A one-dimensional cluster A₃BC with contact forces

The real line holds three bosons A of mass 1, one particle B of mass 2 and one particle C of mass 1. H = Σpᵢ²/2mᵢ + Σgᵢⱼδ(xᵢ − xⱼ) over ten pairs (ħ = 1), where g(AA) = 2, g(AB) = −4, g(AC) = 2 and g(BC) = −1. Is A₃BC stable, and where is the bottom E of its spectrum?

Decimal bounds are rounded outwards (lower ones down, upper ones up). Percentages come from the printed bounds.

A pair of reduced mass μ has the cusp exp(−κ|x|), with κ = −μg: κ(AA) = −2 × 1/2 = −1, κ(AB) = 4 × 2/3 = 8/3, κ(AC) = −2 × 1/2 = −1 and κ(BC) = 1 × 2/3 = 2/3. So AB is bound at −½ × 8/3 × 4 = −16/3 and BC is bound at −½ × 2/3 × 1 = −1/3.

Hall–Post: the internal kinetic energy is the sum of the pairs' relative ones with weights (mᵢ + mⱼ)/6, and each weight divides that pair's energy. Dropping the AA and AC repulsion leaves E ≥ −3 × (16/3)/(1/2) − (1/3)/(1/2) = −98/3 ≥ −32.6667.

Barta: E is at least the least Hψ/ψ of any positive ψ. The product ψ of the ten cusps cancels every δ, and decays in each gap at the rate a = Σκ of the pairs spanning it. With vᵢ = −∂ᵢ ln ψ/mᵢ, the ten orderings up to reflection have
ordering | a | v | Hψ/ψ = −Σ½mv²
AAABC | −1/3, 4/3, 5, −7/3 | 1/3, −5/3, −11/3, 11/3, −7/3 | −73/3
AAACB | −1/3, 4/3, 5, 26/3 | 1/3, −5/3, −11/3, −11/3, 13/3 | −101/3
AABAC | −1/3, 4/3, −2/3, −7/3 | 1/3, −5/3, 1, 5/3, −7/3 | −59/9
AABCA | −1/3, 4/3, −2/3, −1/3 | 1/3, −5/3, 1, −1/3, −1/3 | −23/9
AACAB | −1/3, 4/3, 3, 26/3 | 1/3, −5/3, −5/3, −17/3, 13/3 | −113/3
AACBA | −1/3, 4/3, 3, −1/3 | 1/3, −5/3, −5/3, 5/3, −1/3 | −17/3
ABAAC | −1/3, 3, −2/3, −7/3 | 1/3, −5/3, 11/3, 5/3, −7/3 | −41/3
ABACA | −1/3, 3, −2/3, −1/3 | 1/3, −5/3, 11/3, −1/3, −1/3 | −29/3
ACAAB | −1/3, −2/3, 3, 26/3 | 1/3, 1/3, −11/3, −17/3, 13/3 | −125/3
BAAAC | 26/3, 3, −2/3, −7/3 | −13/3, 17/3, 11/3, 5/3, −7/3 | −137/3
The least value, in BAAAC, proves E ≥ −137/3 ≥ −45.6667. The rate between C and A₃B is −7/3, so ψ is not normalizable and is no trial state.

The v need not be a gradient. Squaring ∂ᵢ + mᵢvᵢ proves E ≥ −max Σ½mv² whenever the separation speeds of two neighbours, before and after their exchange, add up to at least −2g: −4 for AA, 8 for AB, −4 for AC and 2 for BC. The optimum rounds to this, with v reversed and negated in mirror images.
ordering | v | Σ½mv²
AAABC | 0, −1.3, −3.3, 2.3, 0 | 11.58
AAACB | −0.62, −0.44, −0.95, −2.42, 2.22 | 8.59685
AABAC | −1.28, −3.28, 0.72, 3.12, 0 | 11.584
AABCA | −1.68, −3.35, 1.32, 1.33, 1.07 | 10.22175
AACAB | −0.59, −0.22, −0.91, −2.7, 2.22 | 9.1857
AACBA | −0.73, −1.13, −2.06, 0.2, 3.54 | 9.3325
ABAAC | −3.12, −0.72, 3.28, 1.28, 0 | 11.584
ABACA | −3.32, −0.38, 3.07, 0.65, 0.34 | 10.6371
ACAAB | −0.34, −0.23, −1.22, −2.86, 2.31 | 10.25435
BAAAC | −2.3, 3.3, 1.3, 0, 0 | 11.58
In AABAC, for instance, AA has 2 × (−2) = −4, AB has 4 + 4 = 8 with ABAAC, BA has 2.4 + 5.6 = 8 with AAABC and AC has −3.12 − 0.26 = −3.38 with AABCA. Hence E ≥ −11.584.

For an upper bound, let the rate in a gap depend freely on the two groups that it separates: a = 1.7 for A–A₂BC, 6.6 for B–A₃C, 0.01 for C–A₃B, 4 for A₂–ABC, 4 for AB–A₂C, 1.7 for AC–A₂B and 6.6 for BC–A₃.
ordering | probability, rounded to sum to 1 | v | Σ½mv² | contacts Σga
AAABC | 0.1017 | −1.7, −2.3, −2.6, 3.295, 0.01 | 18.33 | 3.4 + 8 − 26.4 − 0.01 = −15.01
AAACB | 0.0001 | −1.7, −2.3, −2.6, 0, 3.3 | 18.36 | 3.4 + 8 + 13.2 − 6.6 = 18
AABAC | 0.3950 | −1.7, −2.3, 1.15, 1.69, 0.01 | 6.841 | 3.4 − 16 − 6.8 + 0.02 = −19.38
AABCA | 0.0023 | −1.7, −2.3, 1.15, 0, 1.7 | 6.858 | 3.4 − 16 − 1.7 + 3.4 = −10.9
AACAB | 0.0003 | −1.7, −2.3, 0, −2.6, 3.3 | 18.36 | 3.4 + 8 + 8 − 26.4 = −7
AACBA | 0.0010 | −1.7, −2.3, 0, 1.15, 1.7 | 6.858 | 3.4 + 8 − 4 − 6.8 = 0.6
ABAAC | 0.3950 | −1.7, −1.15, 2.3, 1.69, 0.01 | 6.841 | −6.8 − 16 + 3.4 + 0.02 = −19.38
ABACA | 0.0023 | −1.7, −1.15, 2.3, 0, 1.7 | 6.858 | −6.8 − 16 + 3.4 + 3.4 = −16
ACAAB | 0.0006 | −1.7, 0, −2.3, −2.6, 3.3 | 18.36 | 3.4 + 3.4 + 8 − 26.4 = −11.6
BAAAC | 0.1017 | −3.3, 2.6, 2.3, 1.69, 0.01 | 18.34 | −26.4 + 8 + 3.4 + 0.02 = −14.98
The unrounded entries give E ≤ −9.2360, and sums of 3, 8 and 24 such functions, with identical particles told apart and then symmetrized, give −9.6302, −9.8055 and −9.8877 (3.1 s).

Against E ≤ −9.8877, relative gaps are 230% for Hall–Post, 362% for Barta and 17% for the unrounded v, whose bound is −11.5824 (30 ms). Dropping the AA repulsion lowers that to −16.843. Dropping the AC repulsion lowers that to −11.889.

The same bound on the fragments gives thresholds of at least −11.5824 for C + A₃B, at least −9.0001 for A + A₂BC, at least −9.0001 for AC + A₂B, at least −5.3334 for A₂ + ABC, −16/3 for AB + A₂C, −1/3 for BC + A₃ and 0 for B + A₃C. The upper bound is not below the value for C + A₃B, so stability is left open.